A moment hierarchy for Mn₁₃ as a centred cuboctahedron

Sites 1…12 are Mn²⁺ (s = 5/2); site 13 is Mn³⁺ (s = 2). H = Σ J Sᵢ·Sⱼ over 36 bonds (model values, cm⁻¹):
J = 4 on the path 1–2–…–13, 1–3, 1–6, 1–7, 1–13, 2–8, 2–9, 2–13, 3–5, 3–13, 4–9, 4–10, 4–13, 5–11, 5–13, 6–11, 6–13, 7–12, 7–13, 8–12, 8–13, 9–13, 10–12, 10–13, 11–13
It has 1.1×10¹⁰ states and 48 site symmetries. Enclose its ground-state energy E₀.

Bounds are rounded outwards (lower ones down, upper ones up). Gaps and percentages come from the printed bounds.

Luttinger–Tisza. The matrix J has det(x − J) = x³(x + 8)⁶(x − 8)³(x − 24). Its lowest eigenvalue is −8 (6-fold), so J + μ ⪰ 0 for μ = 8. Then H + ½Σ μSᵢ² is a sum of squares, and E₀ ≥ −½Σ μ s(s+1) = −½(12×8×8.75 + 8×6) ≥ −444.00. With s² instead, unentangled states have ⟨H⟩ ≥ −316.00.

Or split H into solvable pieces and their symmetry images, and add up the minima. S(A) sums the spins on the sites A:
  S(1,2,3,13)² ≥ (1/2)×(3/2) = 0.75 [8 images]
  S(1,2,3)² ≥ (1/2)×(3/2) = 0.75 [8 images]
Pairs in several pieces get their full J: 2×2 = 4 on 1–2, 1–13 (and pairs equivalent by symmetry). Subtract the squares' s(s+1) terms, 48×8.75 + 8×6 = 468. So E₀ ≥ 8×0.75 + 8×0.75 − 468 = −456.

From above, couple spins of sizes a and b to c (a ⊗ b → c), step by step. In a coupled state Sᵢ acts as gᵢS(A) (projection theorem), with g = 1 at first. Joining A to B adds the energy K times the product S(A)·S(B), where K = Σ J gᵢgⱼ over the bonds between them:
  Align S(1,5) to 5: g = 1/2.
  Align S(2,13) to 9/2: g = 4/9 for s = 2 and 5/9 for s = 5/2, inner bonds 4×5 = 20.
  Align S(3,6) to 5: g = 1/2.
  Align S(4,7,11) to 15/2: g = 1/3.
  Align S(8,10) to 5: g = 1/2.
  Align S(9,12) to 5: g = 1/2.
  S(1,5) with S(3,6), 5 ⊗ 5 → 6: product (42 − 30 − 30)/2 = −9, K = 4×4×(1/2)×(1/2) = 4, energy −36; g scales by 1/2 and 1/2.
  S(8,10) with S(9,12), 5 ⊗ 5 → 6: product (42 − 30 − 30)/2 = −9, K = 4×4×(1/2)×(1/2) = 4, energy −36; g scales by 1/2 and 1/2.
  S(1,3,5,6) with S(8,9,10,12), 6 ⊗ 6 → 12: product (156 − 42 − 42)/2 = 36, K = 0, energy 0; g scales by 1/2 and 1/2.
  S(1,3,5,6,8,9,10,12) with S(4,7,11), 12 ⊗ 15/2 → 9/2: product (24.75 − 156 − 63.75)/2 = −97.5, K = 12×4×(1/8)×(1/3) = 2, energy −195; g scales by (156 − 97.5)/24.75 = 26/11 and −15/11.
  S(1,3…12) with S(2,13), 9/2 ⊗ 9/2 → 0: product (0 − 24.75 − 24.75)/2 = −24.75, K = 4×4×(13/44)×(5/9) + 8×4×(13/44)×(4/9) + 3×4×(−5/11)×(4/9) = 436/99, energy −109.
So E₀ ≤ 20 − 2×36 − 195 − 109 = −356, with S = 0.

Matrix-product states of spin 2 keeping 10, 30, 100 and 300 multiplets (44 s) certify E₀ ≤ −362.28, −372.81, −375.00 and −375.32. From below, minimize ⟨H⟩ over moments that obey ⟨O†O⟩ ≥ 0 for O in a growing span of operators, and two commutator conditions that any ground state meets. Quadratics are Sᵢ·Sⱼ, Sᵢ×Sⱼ and the symmetric traceless tensors SᵢᵃSⱼᵇ (also with i = j). Gaps are relative to the best trial energy, −375.32:
  the identity and the 13 spins, which is Luttinger–Tisza with the best μ (5 moments, <0.1 s): E₀ ≥ −444.00, gap 18%
  + quadratics on the 36 bonds (62 moments, <0.1 s): E₀ ≥ −398.07, gap 6.1%
  + quadratics on all 78 pairs (101 moments, 0.1 s): E₀ ≥ −393.75, gap 4.9%
  + ⟨[H, Sᵢ·Sⱼ×Sₖ]⟩ = 0 (101 moments, <0.1 s): E₀ ≥ −393.60, gap 4.9%
  + ⟨[O†, [H, O]]⟩ ≥ 0 (101 moments, 0.4 s): E₀ ≥ −390.01, gap 3.9%
  + Sᵢ(Sⱼ·Sₖ) and Sᵢ·Sⱼ×Sₖ on connected sites (1133 moments, 5 s): E₀ ≥ −382.75, gap 2.0%
So −29.443 ≤ E₀/13 ≤ −28.870. Entanglement gains at least −316 + 375.32 = 59.32 cm⁻¹, and the enclosure's width, 7.43, is 13% of that.

The quadratics gain 50.25 in reaching −393.75. That bound falls to −406.02 (24% of the gain lost) without Sᵢ·Sⱼ, falls to −444.00 (100% of the gain lost) without Sᵢ×Sⱼ and falls to −393.88 (under 1% of the gain lost) without the tensors.

Uncertified mean ⟨Sᵢ·Sⱼ⟩ in the last relaxation (trial state in brackets):
  distance 1: −3.60 (−3.49) on 24 pairs like 1–2, −0.78 (−0.83) on 12 pairs like 1–13
  distance 2: 0.72 (−0.62) on 24 pairs like 1–4, 2.64 (3.87) on 12 pairs like 1–5, −1.09 (1.61) on 6 pairs like 1–10
The pieces' gap of 21% arises as the trial state's unrounded correlations give S(1,2,3,13)² ≈ 6.3 against 0.75 and S(1,2,3)² ≈ 5.3 against 0.75.

With ⟨H⟩ at most the trial energy, quadratics and commutators certify that in any ground state ⟨Sᵢ·Sⱼ⟩, averaged over the 12 pairs like 1–13, is in [−1.4, −0.14], out of [−7, 5]. Likewise S(S+1) ≤ 34.5, so the total spin is at most 5.